Bounds from concavity in the t–J model on the zigzag ladder at n = 1/2

Spin-½ electrons move on an infinite one-dimensional lattice, and the operators c are projected so that no site is doubly occupied. The bonds are of two types:
  α (first neighbours): j–(j+1), with t = −1
  β (second neighbours): j–(j+2), with t = 1
Each site has four bonds.

  H = Σ_bonds [−t T_ij + J(S_i·S_j − (1/4) n_i n_j)],

with T_ij = Σ_σ (c†_iσ c_jσ + h.c.), n_i = n_i↑ + n_i↓ and S_i the spin at i. Here J = 2. There are n = 1/2 electrons per site, and e is the ground-state energy per site. Let x = 1 be the hopping on the β bonds. What do energy bounds at other values of x prove about w = ⟨∂H/∂x⟩ per site, in any ground state at x = 1?

Bounds on e and w are rounded outwards (lower ones down, upper ones up). Gaps come from the printed numbers.

Here w = −⟨T_ij on β bonds⟩, averaged over equivalent terms. The ground state at x = 1 is a trial state at any other x, so e(x) ≤ e(1) + (x − 1)w. A lower bound at a larger x therefore limits w from below, and one at a smaller x from above.

Lower bounds come from Anderson's argument. In a symmetry-averaged state equivalent terms have equal means, so one cell of H − μ Σ n_i has the same mean as any cluster operator h with the same total coefficient for each type of term. That mean is at least the lowest level of h over all particle numbers. The coefficients are optimized on the sites 0 1 2 3 4, and then on 0 1 2 3 4 5 6 7 8 9, there with T_ij and S_i·S_j allowed on further pairs, in 7 s a point. Upper bounds are from matrix-product states of bond dimension up to 56. The gap between the two is given relative to the energy that the upper bound gains over uncorrelated sites, filled at random.

At x = 1, with sites numbered from 1 as listed, the coefficients on five sites, at μ = −1.24, round to
  h = 0.12(T_12 + T_45)/2 + 0.88(T_23 + T_34)/2 − 0.94(T_13 + T_35)/2 − 0.06 T_24 + 0.1(S_1·S_2 + S_4·S_5)/2 + 1.9(S_2·S_3 + S_3·S_4)/2 + 1.85(S_1·S_3 + S_3·S_5)/2 + 0.15 S_2·S_4 − 0.05(n_1 n_2 + n_4 n_5)/2 − 0.45(n_2 n_3 + n_3 n_4)/2 − 0.5(n_1 n_3 + n_3 n_5)/2 + 0.12(n_1 + n_5)/2 + 0.02(n_2 + n_4)/2 + 1.1 n_3.
With 0, 1, 2, … electrons the lowest levels are about 0.00, −0.56, −1.116, −1.114, −1.114, −1.104. The proved minimum gives e ≥ −1.1165 − 1.24 × 0.5 ≥ −1.737. A separate certificate, not shown, has less rounded coefficients, and its own minimum over all particle numbers gives −1.736.

At x = 2, the coefficients on five sites, at μ = −0.69, round to
  h = 0.33(T_12 + T_45)/2 + 0.67(T_23 + T_34)/2 − 1.75(T_13 + T_35)/2 − 0.25 T_24 + 0.21(S_1·S_2 + S_4·S_5)/2 + 1.79(S_2·S_3 + S_3·S_4)/2 + 1.76(S_1·S_3 + S_3·S_5)/2 + 0.24 S_2·S_4 − 0.21(n_1 n_2 + n_4 n_5)/2 − 0.29(n_2 n_3 + n_3 n_4)/2 − 0.7(n_1 n_3 + n_3 n_5)/2 + 0.2 n_2 n_4 + 0.06(n_1 + n_5)/2 − 0.28(n_2 + n_4)/2 + 0.91 n_3.
The levels are about 0.00, −1.09, −1.981, −1.981, −1.980, −1.53. The proved minimum gives e ≥ −1.9814 − 0.69 × 0.5 ≥ −2.327. A separate certificate with less rounded coefficients gives −2.326.

The table's other lower bounds, including all those on 10 sites, come from separate certificates that are not shown. Unless stated otherwise, what follows uses the better lower bound in each row.
x | lower bound, 5 sites | lower bound, 10 sites | upper bound | uncorrelated sites | gap
0 | −1.299 | −1.218 | – | – | –
0.25 | −1.387 | −1.297 | – | – | –
0.5 | −1.492 | −1.389 | −1.354 | −0.250 | 3.2%
0.75 | −1.609 | −1.491 | – | – | –
1 | −1.736 | −1.603 | −1.558 | −0.250 | 3.4%
1.5 | −2.018 | −1.847 | – | – | –
2 | −2.326 | −2.113 | −2.043 | −0.250 | 3.9%
3 | −2.988 | −2.687 | – | – | –
4 | −3.672 | −3.296 | – | – | –

The chords from x = 1 are:
  to 0: w ≤ (−1.558 + 1.218) ≤ −0.340
  to 0.25: w ≤ (−1.558 + 1.297)/0.75 ≤ −0.348
  to 0.5: w ≤ (−1.558 + 1.389)/0.5 ≤ −0.338
  to 0.75: w ≤ (−1.558 + 1.491)/0.25 ≤ −0.268
  to 1.5: w ≥ (−1.847 + 1.558)/0.5 ≥ −0.578
  to 2: w ≥ (−2.113 + 1.558) ≥ −0.555
  to 3: w ≥ (−2.687 + 1.558)/2 ≥ −0.565
  to 4: w ≥ (−3.296 + 1.558)/3 ≥ −0.580
So −0.555 ≤ w ≤ −0.348, from x = 2 and 0.25. The trial state has −0.439 (uncertified). With five sites the range is −0.705 to −0.259. The short chord to 1.5 is not the best, and over so small a step the gap 0.045 amounts to 0.090 in w.

At x = 0.5 the best chords go to 1.5 and 0: w ≥ (−1.847 + 1.354) ≥ −0.493 and w ≤ (−1.354 + 1.218)/0.5 ≤ −0.272, against −0.374 in the trial state.
At x = 2 the best chords go to 4 and 0.75: w ≥ (−3.296 + 2.043)/2 ≥ −0.627 and w ≤ (−2.043 + 1.491)/1.25 ≤ −0.441, against −0.522 in the trial state.
These two ranges overlap, so they do not prove that w changes at all. Concavity also fills in the table: e(1.25) is at least the average of −1.603 and −1.847, so at least −1.725, and at most −1.558 + 0.25 × (−0.348) ≤ −1.645.